Lower bounds from spin-reflection positivity for an acyclic C₁₁H₁₃ radical in the Pariser–Parr–Pople model

The molecule is C₁₁H₁₃, with the SMILES [CH2]C(=CC=C)C(C=C)=CC=C. Its 11 carbons, numbered in that order, have one π orbital each, and the 10 bonds are 1–2–3–4–5, 6–7–8, 9–10–11, 2–6 and 6–9. The Hamiltonian is H = −t Σ hᵢⱼ + U Σ nᵢ↑nᵢ↓ + Σ Vᵢⱼ(nᵢ − 1)(nⱼ − 1), where hᵢⱼ = Σσ (c†ᵢσ cⱼσ + h.c.) hops along a bond. Here t = 2.4 eV and U = 8 eV. The geometry is idealized as flat, with bonds of 1.4 Å and 120° angles; 6–2–3–4, 1–2–6–9, 2–3–4–5, 9–6–7–8, 2–6–9–10 and 6–9–10–11 are trans. The last sum has each pair of atoms once. At r Å apart, Vᵢⱼ is the screened form U/(2√(1 + 0.6117r²)) rounded to 0.01 eV, which at the shortest distances gives 2.70 eV at 1.40 Å, 1.87 eV at 2.42 Å and 1.66 eV at 2.80 Å.

E(M) is the lowest energy of this finite lattice model with 11 π electrons and Sᶻ = M, that is, with total spin at least M. We certify these energies and the spin gap.

Bounds are rounded outwards (lower ones down, upper ones up), unless marked ≈. Differences and percentages come from the printed numbers, and errors marked < are rounded up.

Atoms 1, 3, 5, 6, 8 and 10 form one sublattice, against five in the other, and we start from half the difference, M = 1/2. Exchange particles and holes for the down spins, with a sign on one sublattice. A state becomes a 462×462 matrix W, indexed by the occupations a of six up electrons and b of six down holes. H acts as L(W) = TW + WT + D∘W, where T is the spinless hopping, ∘ multiplies entries, and D(a, b) = ½Σᵢⱼ Vᵢⱼ(aᵢ − bᵢ)(aⱼ − bⱼ) with Vᵢᵢ = 8 eV. Moving one electron from atom 1 to 2 costs D = 8 − 2.7 = 5.3 eV. The matrix V has no eigenvalue below 4.62 eV, so the cross term −a·Vb is minus a Gram matrix.

Replacing a Hermitian W by |W| can't raise that term and changes no other, so some lowest state has W₀ ⪰ 0 (Lieb). If W ≻ 0 and L(W) ⪰ eW, then E(1/2) tr(W₀W) = tr(W₀L(W)) ≥ e tr(W₀W). This matrix form of Barta's bound needs only 462×462 factorizations for 213,444 amplitudes. The Hückel levels are ±5.190, ±3.827, ±3.061, ±2.400, ±0.945 and 0 eV. W = 1 has L(W) = 2T, so the lowest six give e ≈ 2×(−15.423) = −30.846 eV. The best determinant found gives −17.25933 eV and a converged Lanczos vector −19.24077 eV. Errors below are measured from the latter, as shares of the correlation energy between the two, 1.98144 eV.

The matrix exp(−βT) is a projected spin-density-wave state, and multiplying its entries by exp(−gD), a Jastrow factor, keeps it positive (β and g are in 1/eV). With tr W² = 1 and δ = 10⁻⁷ added to the diagonal, the largest e and the Rayleigh quotient bracket E(1/2) (a dash is below −100):

β | g = 0 | g = 0.02 | g = 0.05 | g = 0.07 | g = 0.1
0.2 | [−21.7, −15.4] | [−22.2, −14.8] | [−23.0, −13.7] | [−23.5, −12.9] | [−24.2, −11.6]
0.4 | [–, −17.6] | [−52, −17.9] | [−20.6, −17.9] | [−20.7, −17.6] | [−21.5, −16.7]
0.5 | [–, −17.6] | [−81, −18.1] | [−25.5, −18.46] | [−20.17, −18.36] | [−20.9, −17.8]
1 | [–, −16.6] | [–, −17.6] | [−51, −18.57] | [−36, −18.87] | [−27.5, −18.86]
2 | [–, −16.2] | [–, −17.2] | [−83, −18.31] | [−66, −18.71] | [−50, −18.83]
5 | [–, −16.1] | [–, −17.1] | [–, −18.2] | [–, −18.64] | [–, −18.78]

The best lower bound here, at β = 0.5 and g = 0.07, errs by 47%, and the best upper bound, at β = 1 and g = 0.07, by 19%. The latter state's own lower bound is worse than that of W = 1. Lanczos vectors grown from W = 1 needn't be positive, so δ is tuned for their lower bounds.

steps | least eigenvalue of W | δ | E(1/2) ≥ | error | E(1/2) ≤ | error
4 | −0.03 | 0.1 | −23.92 | 236% | −15.753 | 176%
8 | −0.01 | 0.1 | −21.33 | 105% | −18.762 | 24%
12 | −0.01 | 0.3 | −24.59 | 270% | −19.131 | 5.5%
16 | −0.002 | 0.03 | −23.84 | 232% | −19.225 | 0.80%
24 | −10⁻⁴ | 0.001 | −20.55 | 66% | −19.24050 | 0.014%
32 | −2×10⁻⁵ | 10⁻⁴ | −19.51 | 14% | −19.24077 | <0.0006%

After 95 Lanczos steps, W's eigenvalues begin 0.847, 0.289, 0.208, 0.194 and 0.165, and two of the 462 are below 10⁻⁷. With δ = 10⁻⁹ it proves −19.24079 ≤ E(1/2) ≤ −19.24077 eV, in 2.7 s. Other sectors go the same way.

M | size of W | free electrons | E(M) ≥ | E(M) ≤ | E(M) − E(M − 1)
1/2 | 462 | −30.846 | −19.2408 | −19.2407 | –
3/2 | 330 | −28.956 | −18.1026 | −18.1025 | [1.1381, 1.1383]
5/2 | 165 | −24.156 | −14.9674 | −14.9673 | [3.1351, 3.1353]
7/2 | 55 | −18.034 | −11.1080 | −11.1079 | [3.8593, 3.8595]
9/2 | 11 | −10.380 | −6.4945 | −6.4944 | [4.6134, 4.6136]
11/2 | 1 | 0.000 | 0.0000 | 0.0000 | [6.4944, 6.4945]

So the ground state is a doublet, and the lowest state of higher spin is 1.1381 to 1.1383 eV above it, against 1.890 eV for free electrons.